Local energies for the spin-1 XXZ model on the complete bipartite graph of 3 + 4 sites

The bonds ⟨ij⟩ are 1–4, 1–5, 1–6, 1–7, 2–4, 2–5, 2–6, 2–7, 3–4, 3–5, 3–6, 3–7. H = Σ J [SᵢˣSⱼˣ + SᵢʸSⱼʸ + Δ SᵢᶻSⱼᶻ], in the sector whose total Sᶻ is N below its maximum. Enclose the lowest eigenvalue E₀ for
  (a) N = 3; J = 2; Δ = 2
  (b) N = 3; J = 2; Δ = −2

Bounds are rounded outwards (lower ones down, upper ones up). Percentages come from the rounded numbers as printed.

(a) Turn sites 1, 2 and 3 by π about z, which reverses the sign of the transverse terms (Marshall). Label each site by its number m of steps down from Sᶻ = 1, and write each coefficient as ψ times the root of the product of the binomial coefficients C(2, m). No off-diagonal element is positive, so by Perron–Frobenius some ground state is nonnegative and has every symmetry. Up to the site permutations (4 5 6 7), (1 2), (1 3) and (4 5), the amplitudes (with their weights) are ψ₁ on 2100000 (12), ψ₂ on 2001000 (24), ψ₃ on 1110000 (8), ψ₄ on 1101000 (96), ψ₅ on 1002000 (24), ψ₆ on 1001100 (144), ψ₇ on 0002100 (24), ψ₈ on 0001110 (32). The weight w counts the configurations that share an amplitude, times that product. H is symmetric for the squared norm Σ wψ², and ⟨H⟩ = Σ wψ(Hψ)/Σ wψ². On the amplitudes, H acts as
  (Hψ)₁ = −8ψ₂ − 16ψ₄
  (Hψ)₂ = −4ψ₁ + 12ψ₂ − 2ψ₅ − 12ψ₆
  (Hψ)₃ = −24ψ₄
  (Hψ)₄ = −2ψ₁ − 2ψ₃ + 12ψ₄ − 2ψ₅ − 12ψ₆
  (Hψ)₅ = −2ψ₂ − 8ψ₄ + 16ψ₅ − 6ψ₇
  (Hψ)₆ = −2ψ₂ − 8ψ₄ + 16ψ₆ − 2ψ₇ − 4ψ₈
  (Hψ)₇ = −6ψ₅ − 12ψ₆ + 12ψ₇
  (Hψ)₈ = −18ψ₆ + 12ψ₈
The row sums are −24, −6, −24, −6, 0, 0, −6, −6, so E₀ ≥ −24 (Gershgorin).

For any positive ψ, the lowest level is a weighted average of the entry-by-entry ratios Hψ/ψ, as the overlap of ψ with that nonnegative ground state shows. So the least ratio is a lower bound (Barta), while ⟨H⟩ is an upper bound. ψ = (5, 2, 5, 2, 1, 1, 1, 1) gives Hψ = (−48, −10, −48, −10, −10, −10, −6, −6), with ratios −9.6, −5, −9.6, −5, −10, −10, −6, −6. The least gives E₀ ≥ −10, and ⟨H⟩ = (−2880 − 480 − 1920 − 1920 − 240 − 1440 − 144 − 192)/(300 + 96 + 200 + 384 + 24 + 144 + 24 + 32) = −2304/301 ≤ −7.6544.

ψ = (15, 5, 15, 5, 3, 3, 3, 3) gives Hψ = (−120, −42, −120, −42, −20, −20, −18, −18), with ratios of about −8, −8.4, −8, −8.4, −6.67, −6.67, −6, −6. The least gives E₀ ≥ −42/5 = −8.4, and ⟨H⟩ = (−21600 − 5040 − 14400 − 20160 − 1440 − 8640 − 1296 − 1728)/(2700 + 600 + 1800 + 2400 + 216 + 1296 + 216 + 288) = −6192/793 ≤ −7.8083.

Hence −8.4 ≤ E₀ ≤ −7.8083, a gap of 7.6% of the trial energy's depth below the best unsymmetrized configuration (at 0). Numerically (uncertified) E₀ ≈ −7.8449, so the lower bound has 94% of the slack.

(b) Now
  (Hψ)₁ = −8ψ₂ − 16ψ₄
  (Hψ)₂ = −4ψ₁ − 12ψ₂ − 2ψ₅ − 12ψ₆
  (Hψ)₃ = −24ψ₄
  (Hψ)₄ = −2ψ₁ − 2ψ₃ − 12ψ₄ − 2ψ₅ − 12ψ₆
  (Hψ)₅ = −2ψ₂ − 8ψ₄ − 16ψ₅ − 6ψ₇
  (Hψ)₆ = −2ψ₂ − 8ψ₄ − 16ψ₆ − 2ψ₇ − 4ψ₈
  (Hψ)₇ = −6ψ₅ − 12ψ₆ − 12ψ₇
  (Hψ)₈ = −18ψ₆ − 12ψ₈
The row sums are −24, −30, −24, −30, −32, −32, −30, −30, so E₀ ≥ −32.

ψ = (14, 17, 14, 17, 19, 19, 19, 19) gives Hψ = (−408, −526, −408, −526, −588, −588, −570, −570), with ratios of about −29.14, −30.94, −29.14, −30.94, −30.95, −30.95, −30, −30. The least gives E₀ ≥ −588/19 ≥ −30.9474, and ⟨H⟩ = (−68544 − 214608 − 45696 − 858432 − 268128 − 1608768 − 259920 − 346560)/(2352 + 6936 + 1568 + 27744 + 8664 + 51984 + 8664 + 11552) ≤ −30.7260.

ψ = (55, 70, 55, 70, 78, 78, 75, 75) gives Hψ = (−1680, −2152, −1680, −2152, −2398, −2398, −2304, −2304), with ratios of about −30.55, −30.74, −30.55, −30.74, −30.74, −30.74, −30.72, −30.72. The least gives E₀ ≥ −1199/39 ≥ −30.7436, and ⟨H⟩ = (−1108800 − 3615360 − 739200 − 14461440 − 4489056 − 26934336 − 4147200 − 5529600)/(36300 + 117600 + 24200 + 470400 + 146016 + 876096 + 135000 + 180000) ≤ −30.7335.

Hence −30.7436 ≤ E₀ ≤ −30.7335, a gap of 0.069% of the trial energy's depth below the best unsymmetrized configuration (at −16). Numerically E₀ ≈ −30.73363, so the lower bound has 99% of the slack.